Order of two Bloch levels at X in a rectangular lattice with plane group p2mm

A particle in the infinite continuum has H = −∇² + V, with

V = 0.1 C₁ + 0.2 C₂ − 0.1 C₃
C₁ = cos x
C₂ = cos x cos y
C₃ = cos 2y

The coordinates are the phases bᵢ·r of the cell's reciprocal basis, so ∇² = ∂x² + 0.75∂y², with energies in units of ħ²b₁²/2m. Reciprocal vectors G = (h, j) have integer entries, and |G|² = h² + 0.75j².

At Bloch vector k = (1/2, 0), sector A is even under (x, y) → (x, −y), and odd under (−x, −y). Sector B is even under (−x, y) and (−x, −y). Bound their lowest levels, E_A and E_B, and Δ = E_B − E_A.

Bounds are rounded outwards (lower ones down, upper ones up). Percentages, and bounds on Δ for this V, come from the printed numbers.

Term by term, V ≥ v = −(0.1×1 + 0.2×1 + 0.1×1) = −0.4.

Sector A has symmetrized waves of kinetic energy 0.25, 1, 2.25, …, of which seven are needed.

function | kinetic energy t | mean square
f₁ = sin(x/2) | 0.25 | 1/2
f₂ = sin(x/2) cos y | 1 | 1/4
f₃ = sin(3x/2) | 2.25 | 1/2
f₄ = sin(3x/2) cos y | 3 | 1/4
f₅ = sin(x/2) cos 2y | 3.25 | 1/4
f₆ = sin(3x/2) cos 2y | 5.25 | 1/4
f₇ = sin(x/2) cos 3y | 7 | 1/4

C₁f₁ = −(1/2) f₁ + (1/2) f₃
C₂f₁ = −(1/2) f₂ + (1/2) f₄
C₃f₁ = f₅
Vf₁ = −0.05 f₁ − 0.1 f₂ + 0.05 f₃ + 0.1 f₄ − 0.1 f₅
C₁f₂ = −(1/2) f₂ + (1/2) f₄
C₂f₂ = −(1/4) f₁ + (1/4) f₃ − (1/4) f₅ + (1/4) f₆
C₃f₂ = (1/2) f₂ + (1/2) f₇
Vf₂ = −0.05 f₁ − 0.1 f₂ + 0.05 f₃ + 0.05 f₄ − 0.05 f₅ + 0.05 f₆ − 0.05 f₇

So f₁ has energy θ = 0.25 − 0.05 = 0.2, and squared couplings (after normalization) w₂ = 0.1²/2 = 0.005, w₃ = 0.05² = 0.0025, w₄ = 0.1²/2 = 0.005 and w₅ = 0.1²/2 = 0.005. Orthogonal to f₁ and f₂, H ≥ t + v ≥ 2.25 − 0.4 = 1.85. So E = 0.1864 is a lower bound if the Schur complement of H − E on f₁ and f₂ is nonnegative. Each other function lowers that by at most the product of its couplings over t + v − E, which leaves 1/2 × [[a, b], [b, c]], with
a = 0.0136 − 0.0025/1.6636 − 0.005/2.4136 − 0.005/2.6636 ≥ 0.00814
c = 0.3568 − 0.0025/1.6636 − 0.00125/2.4136 − 0.00125/2.6636 − 0.00125/4.6636 − 0.00125/6.4136 ≥ 0.35384
|b| = |−0.05 − 0.0025/1.6636 − 0.0025/2.4136 − 0.0025/2.6636| ≤ 0.05348
As a > 0 and ac ≥ b², E_A ≥ 0.1864. From above, f₁ + u f₂ has energy (0.2 − 0.1 u + 0.45 u²)/(1 + 0.5 u²), and u = 0.14 gives E_A ≤ 0.1930.

Sector B starts at t = 0.25, 1, 2.25, …, of which seven are needed.

function | t | mean square
g₁ = cos(x/2) | 0.25 | 1/2
g₂ = cos(x/2) cos y | 1 | 1/4
g₃ = cos(3x/2) | 2.25 | 1/2
g₄ = cos(3x/2) cos y | 3 | 1/4
g₅ = cos(x/2) cos 2y | 3.25 | 1/4
g₆ = cos(3x/2) cos 2y | 5.25 | 1/4
g₇ = cos(x/2) cos 3y | 7 | 1/4

C₁g₁ = (1/2) g₁ + (1/2) g₃
C₂g₁ = (1/2) g₂ + (1/2) g₄
C₃g₁ = g₅
Vg₁ = 0.05 g₁ + 0.1 g₂ + 0.05 g₃ + 0.1 g₄ − 0.1 g₅
C₁g₂ = (1/2) g₂ + (1/2) g₄
C₂g₂ = (1/4) g₁ + (1/4) g₃ + (1/4) g₅ + (1/4) g₆
C₃g₂ = (1/2) g₂ + (1/2) g₇
Vg₂ = 0.05 g₁ + 0.05 g₃ + 0.05 g₄ + 0.05 g₅ + 0.05 g₆ − 0.05 g₇

Here θ = 0.25 + 0.05 = 0.3, and w₂ = 0.1²/2 = 0.005, w₃ = 0.05² = 0.0025, w₄ = 0.1²/2 = 0.005 and w₅ = 0.1²/2 = 0.005. Keeping g₁ and g₂, with E = 0.2876 below 2.25 − 0.4:
a = 0.0124 − 0.0025/1.5624 − 0.005/2.3124 − 0.005/2.5624 ≥ 0.00668
c = 0.3562 − 0.0025/1.5624 − 0.00125/2.3124 − 0.00125/2.5624 − 0.00125/4.5624 − 0.00125/6.3124 ≥ 0.35309
|b| = |0.05 − 0.0025/1.5624 − 0.0025/2.3124 + 0.0025/2.5624| ≤ 0.0483
As a > 0 and ac ≥ b², E_B ≥ 0.2876. From above, g₁ + u g₂ has energy (0.3 + 0.1 u + 0.5 u²)/(1 + 0.5 u²), and u = −0.14 gives E_B ≤ 0.2930.

So far 0.0946 ≤ Δ ≤ 0.1066, which already puts A lower. Now let P project on a sector's n functions of least kinetic energy, listed above or not. Ritz's upper bound ignores the rest. Schur's lower bound keeps the couplings to them, but lowers V to −0.4 among them. Aronszajn's lowers W = V + 0.4 ≥ 0 to WP(PWP)⁻¹PW, and also bounds the second level, which Temple's inequality needs.

sector | n | Ritz (upper) | Schur | Aronszajn | Temple | (upper − best lower)/splitting | time
A | 1 | 0.200 | 0.182 | 0.183 | 0.158 | 17% | 3 ms
A | 3 | 0.1914 | 0.1868 | 0.1869 | 0.1752 | 4.5% | 3 ms
A | 7 | 0.1873184 | 0.1873083 | 0.1873085 | 0.1872248 | 0.0098% | 3 ms
A | 16 | 0.18730884 | 0.18730883 | 0.18730883 | 0.18730882 | 9.9×10⁻⁶% | 3 ms
B | 1 | 0.300 | 0.278 | 0.279 | 0.246 | 21% | 3 ms
B | 3 | 0.2920 | 0.2879 | 0.2879 | 0.2778 | 4.1% | 3 ms
B | 7 | 0.2884374 | 0.2884291 | 0.2884291 | 0.2883602 | 0.0082% | 3 ms
B | 16 | 0.28842964 | 0.28842963 | 0.28842963 | 0.28842963 | 9.9×10⁻⁶% | 3 ms

Hence 0.10112079 ≤ Δ ≤ 0.10112081, and A is lower. Among all the levels at this k (uncertified), E_A is band 1 and E_B is band 2.

First-order perturbation theory gives Δ = 0.1. Second order gives 0.2 − 0.005/0.75 − 0.0025/2 − 0.005/2.75 − 0.005/3 ≈ 0.18860 for A, which is provably too high, by about 1.3% of |Δ|. For B it gives 0.3 − 0.005/0.75 − 0.0025/2 − 0.005/2.75 − 0.005/3 ≈ 0.28860, which is provably too high, by about 0.17% of |Δ|.

With λV in place of V, second order predicts Δ ≈ 0.1 λ.

λ | predicted | certified Δ
−1 | −0.100 | [−0.101, −0.100]
0.25 | 0.0250 | [0.0250, 0.0251]
0.5 | 0.0500 | [0.0501, 0.0502]
1 | 0.100 | [0.101, 0.102]
2 | 0.200 | [0.209, 0.210]
4 | 0.400 | [0.464, 0.465]